Random isotopes in a harmonic diamond chain: the zero-point energy

Atoms of mass 1 on the infinite diamond chain (each hub A is linked to the next through two B sites, which share a rung) have one displacement x each. An A site (1/3 of all) has 4 side bonds, and a B site has 2 side bonds and 1 rung bond. A bond costs ½K(x_i − x_j)², with K = 1 (side) and 1 (rung). Independently, with probability 1/5, each B atom has its mass multiplied by 3.
Bound the quantum ground-state energy per atom, e, with ħ = 1.

Bounds and ranges, including those in percent, are rounded outwards (lower ends down, upper ends up). Gaps and other percentages come from the printed bounds.

Let ξ = 1 or 1/3 be the factor on a B atom's inverse mass, so that ξ_k = ⟨ξᵏ⟩ = 13/15, 37/45, 109/135, 65/81. With D the force-constant matrix in mass-weighted coordinates, e = ½ tr √D per atom. This is 0.847472 to 0.847509 if every ξ = 1, and 0.624049 to 0.624074 if every ξ = 1/3. It is jointly concave in the ξ's and, as a trace norm, jointly convex in their square roots. By Jensen's inequality, the uniform crystal with ξ = 13/15 gives e ≤ 0.81058, and that with ξ = 0.838 ≤ ⟨√ξ⟩² gives e ≥ 0.80225. With Φ the force constants, D has the spectrum of D′ = √Φ M⁻¹ √Φ, which is linear in the ξ's. Raising one ξ lowers D′^(−1/2), and with it the slope of e in any other, so e is also concave in the probability. Two pure domains thus give e ≥ 4/5 × 0.847472 + 1/5 × 0.624049 ≥ 0.80278.

At most μ₀ = 1 mode per atom can have ω > 0. The moments μ_k = tr Dᵏ per atom are sums over closed walks on the atoms. Staying has the weight 4/m on A and 3/m on B, and stepping along a bond −K/m. Using one B atom j times brings a factor ξ_j:
μ₁ = 4/3 + 2ξ₁ = 46/15
μ₂ = 16/3 + (8/3)ξ₁ + 6ξ₂ + (2/3)ξ₁² = 8828/675
μ₃ = 64/3 + 16ξ₁ + 12ξ₂ − 4ξ₁² + 18ξ₃ + 6ξ₁ξ₂ = 13696/225
μ₄ = 256/3 + (256/3)ξ₁ + (208/3)ξ₂ − (32/3)ξ₁² + 48ξ₃ − (80/3)ξ₁ξ₂ + 54ξ₄ + 24ξ₁ξ₃ + (38/3)ξ₂² = 1802624/6075

Now 2e sums ω over the modes, and μ_k sums ω²ᵏ. By Hölder's inequality, e ≤ ½√(μ₀μ₁) ≤ 0.8756 and e ≥ ½√(μ₁³/μ₂) ≥ 0.7424. Polynomials that are nonnegative for ω ≥ 0 and have no odd power beyond ω, summed over the modes, do better:
(ω − 1)²(ω − 2)²(ω² + 6ω + 11) = ω⁶ − 12ω⁴ + 75ω² − 108ω + 44 ≥ 0, so 216e ≤ 44μ₀ + 75μ₁ − 12μ₂ + μ₃, or e ≤ 0.8238.
ω(ω − 1.5)²(ω − 2.5)²(316ω³ + 2528ω² + 7201ω + 7680) = 316ω⁸ − 5597ω⁶ + 36387.25ω⁴ − 129135.9375ω² + 108000ω ≥ 0, so 216000e ≥ 129135.9375μ₁ − 36387.25μ₂ + 5597μ₃ − 316μ₄, or e ≥ 0.7734.

Such polynomials with n double roots need the moments up to μ_2n, and the best roots are Gauss nodes. The moments are exact, from an expansion in the fluctuations of ξ with the listed number of terms.
n | μ_2n/μ_(2n−1) | terms | e ≥ | e ≤ | gap/upper bound | seconds from n − 1 to n
2 | 4.87 | 60 | 0.779 | 0.821 | 5.1% | 0.002
3 | 5.16 | 146 | 0.7927 | 0.8111 | 2.3% | 0.002
4 | 5.36 | 346 | 0.7969 | 0.8076 | 1.3% | 0.002
5 | 5.50 | 785 | 0.7989 | 0.8061 | 0.89% | 0.003
6 | 5.59 | 1596 | 0.8004 | 0.8053 | 0.61% | 0.004
8 | 5.69 | 6514 | 0.80170 | 0.80443 | 0.34% | 0.01
10 | 5.75 | 25178 | 0.80228 | 0.80407 | 0.22% | 0.05
12 | 5.78 | 93958 | 0.80260 | 0.80387 | 0.16% | 0.2
14 | 5.81 | 343258 | 0.80281 | 0.80375 | 0.12% | 1
16 | 5.82 | 1238656 | 0.80296 | 0.80368 | 0.090% | 8
In all, 0.80296 ≤ e ≤ 0.80368.

The random mixture lies 0.01% to 0.12% above two pure domains, so zero-point motion strictly favours demixing. At other probabilities, with n = 15 or the domains for the lower bound:
probability | μ₁ | μ₂ | e ≥ | e ≤ | excess over domains
0.1 | 3.2 | 9362/675 | 0.82512 (domains) | 0.82577 | at most 0.078%
0.25 | 3 | 685/54 | 0.79182 | 0.79265 | 0.02% to 0.14%
0.5 | 8/3 | 290/27 | 0.73611 | 0.73702 | 0.04% to 0.18%
0.75 | 7/3 | 53/6 | 0.67998 | 0.68092 | 0.006% to 0.150%
0.9 | 32/15 | 578/75 | 0.64639 (domains) | 0.64704 | at most 0.11%